Bosons with three-body repulsion on the triangular lattice at filling 1

Each site of the infinite triangular lattice holds any number of bosons, n = b†b. A site has 6 neighbours.
H = −Σ_⟨ij⟩ K_ij + Σ u_i, with K_ij = b_i†b_j + h.c. and u = −5n(n − 1) + 10n(n − 1)(n − 2).
Bound e, the lowest energy per site at mean density ⟨n⟩ = 1.

Bounds and percentage ranges are rounded outwards (lower ends down, upper ends up), and the tail's coefficients down. Gaps and other percentages come from the printed numbers.

Anderson's bound writes H as a sum of overlapping cluster Hamiltonians h, each at least its lowest level. A chemical potential handles the density: replacing u by v = u + 6n shifts e by 6. Each h conserves N = Σ n, so small N can be diagonalized (levels at or near the minimum are rounded down, to certified floors). For the tail of large N, h is bounded by a sum of one-site floors, since ±K_ij ≤ n_i + n_j.
A bond has h = −K₁₂ + (1/6)(v₁ + v₂). On |1, 1⟩, |2, 0⟩ (symmetrized) it is [2, −2; −2, 1/3]. For N = 0…4 the lowest levels are 0, 0, −1.0001, −1.0001, −0.599. For whole n the floor is (5/3)n³ − (35/6)n² + (25/6)n ≥ 8n − 19 on each end, so h ≥ 8N − 38, which is at least 2 from N = 5 on. So e ≥ −6 + 3 × (−1.0001) ≥ −9.001.

For the star of bonds around a site, let h be 0.5u + 3.69n at the centre, plus the mean of 0.5u + 3.69n − 3K over its 6 neighbours. For N = 0…10 the lowest levels are 0, 0.187, −0.041, −0.166, −0.333, −0.443, −0.523, −0.5505, −0.533, −0.454, −0.312, and none is below −0.073 from there to N = 15. For whole n the floor is 5n³ − 17.5n² + 13.19n ≥ 3.4n − 10.42 on the centre and (5/6)n³ − (35/12)n² + 2.1983n ≥ 3.4n − 7.4034 on each of 6 tips, so h ≥ 3.4N − 54.8404, which is at least −0.4404 from N = 16 on. The stars add up to H with u replaced by u + 7.38n, so e ≥ −7.38 − 0.5505 ≥ −7.931.

Trial states bound e from above. The best Gutzwiller product of one-site states that was found has probabilities P(0), P(1), … ≈ 0.331, 0.346, 0.314, 0.009, <0.001, … with |⟨b⟩| = 0.90. From its unrounded amplitudes, on-site energy −2.876 and hopping −4.8157 give e ≤ −7.691. Products of clusters of 2 sites, holding 1/6 of the bonds, give −7.701. Those of 3 sites, holding 1/3 of the bonds, give −7.714. Those of 4 sites, holding 5/12 of the bonds, give −7.721.

In the table, a cluster's bonds first have equal weights within a class, each with its share of its ends. Then each u, n and bond gets its own weight. The chemical potential is optimized for every entry. Sectors up to the listed N are certified one by one, on symmetric states, which hold the lowest level by Perron–Frobenius. A star's rim is the bonds among its tips. Gaps from the reweighted bounds to −7.721 are relative to T = 4.84, the size of the hopping energy in the cluster product.
clusters | sites | N ≤ | states in the largest sector | e ≥ (equal) | e ≥ (reweighted) | gap | seconds
bonds | 2 | 24 | 13 | −9.001 | −9.001 | 26% | 0.06
triangles | 3 | 8 | 10 | −8.149 | −8.149 | 8.8% | 0.04
two triangles on one bond | 4 | 10 | 91 | −8.132 | −8.126 | 8.4% | 0.2
stars | 7 | 17 | 797 | −7.931 | −7.931 | 4.3% | 0.8
stars with their rims | 7 | 17 | 8925 | −7.944 | −7.926 | 4.2% | 5

Once averaged over the lattice's symmetries, a state has the same ⟨n⟩, ⟨u⟩ and ⟨K⟩ throughout each class, and reweighting exploits that. The optimum of the equally weighted stars with their rims has these uncertified averages:
part | averages | its best share of the class's u or K
α: 1 site of degree 6 | ⟨n⟩ = 1.00, ⟨u⟩ = −2.871 | 0.42
β: 6 sites of degree 3 | ⟨n⟩ = 1.00, ⟨u⟩ = −2.869 | 0.58
6 bonds α–β | ⟨K⟩ = 1.68 | 0.84
6 bonds β–β | ⟨K⟩ = 1.71 | 0.16
After reweighting, ⟨u⟩ = −2.871 on sites and ⟨K⟩ = 1.68 to 1.69 on bonds. Leaving the weights of n, of u or of the bonds unoptimized gives −7.942, −7.941 or −7.944. With all weights free, also making equivalent sites agree on every P(n) up to n = 4 adds nothing visible. At the reweighted optimum (−7.926) the 7-site cluster has N = 7, and P(n) ≈ 0.328, 0.353, 0.311, 0.008, <0.001, … on a site of degree 6, against 0.331, 0.347, 0.314, 0.008, <0.001, … in the cluster product. Thus −7.926 ≤ e ≤ −7.721, and the Gutzwiller bound is too high by 0.61% to 4.9% of T.

With the hopping scaled by s, using reweighted stars:
s | e ≥ | Gutzwiller e ≤ | its largest |⟨b⟩|
1/4 | −5.101 | −4.999 | 0
1/2 | −5.664 | −5.518 | 0.77
3/4 | −6.709 | −6.530 | 0.86
5/4 | −9.221 | −8.925 | 0.92
3/2 | −10.550 | −10.203 | 0.93
2 | −13.282 | −12.844 | 0.95
As e is concave in s, the true hopping energy at s = 1 is at least (−13.282 + 7.721)/1 = −5.561 and at most (−7.721 + 5.664)/0.5 = −4.114.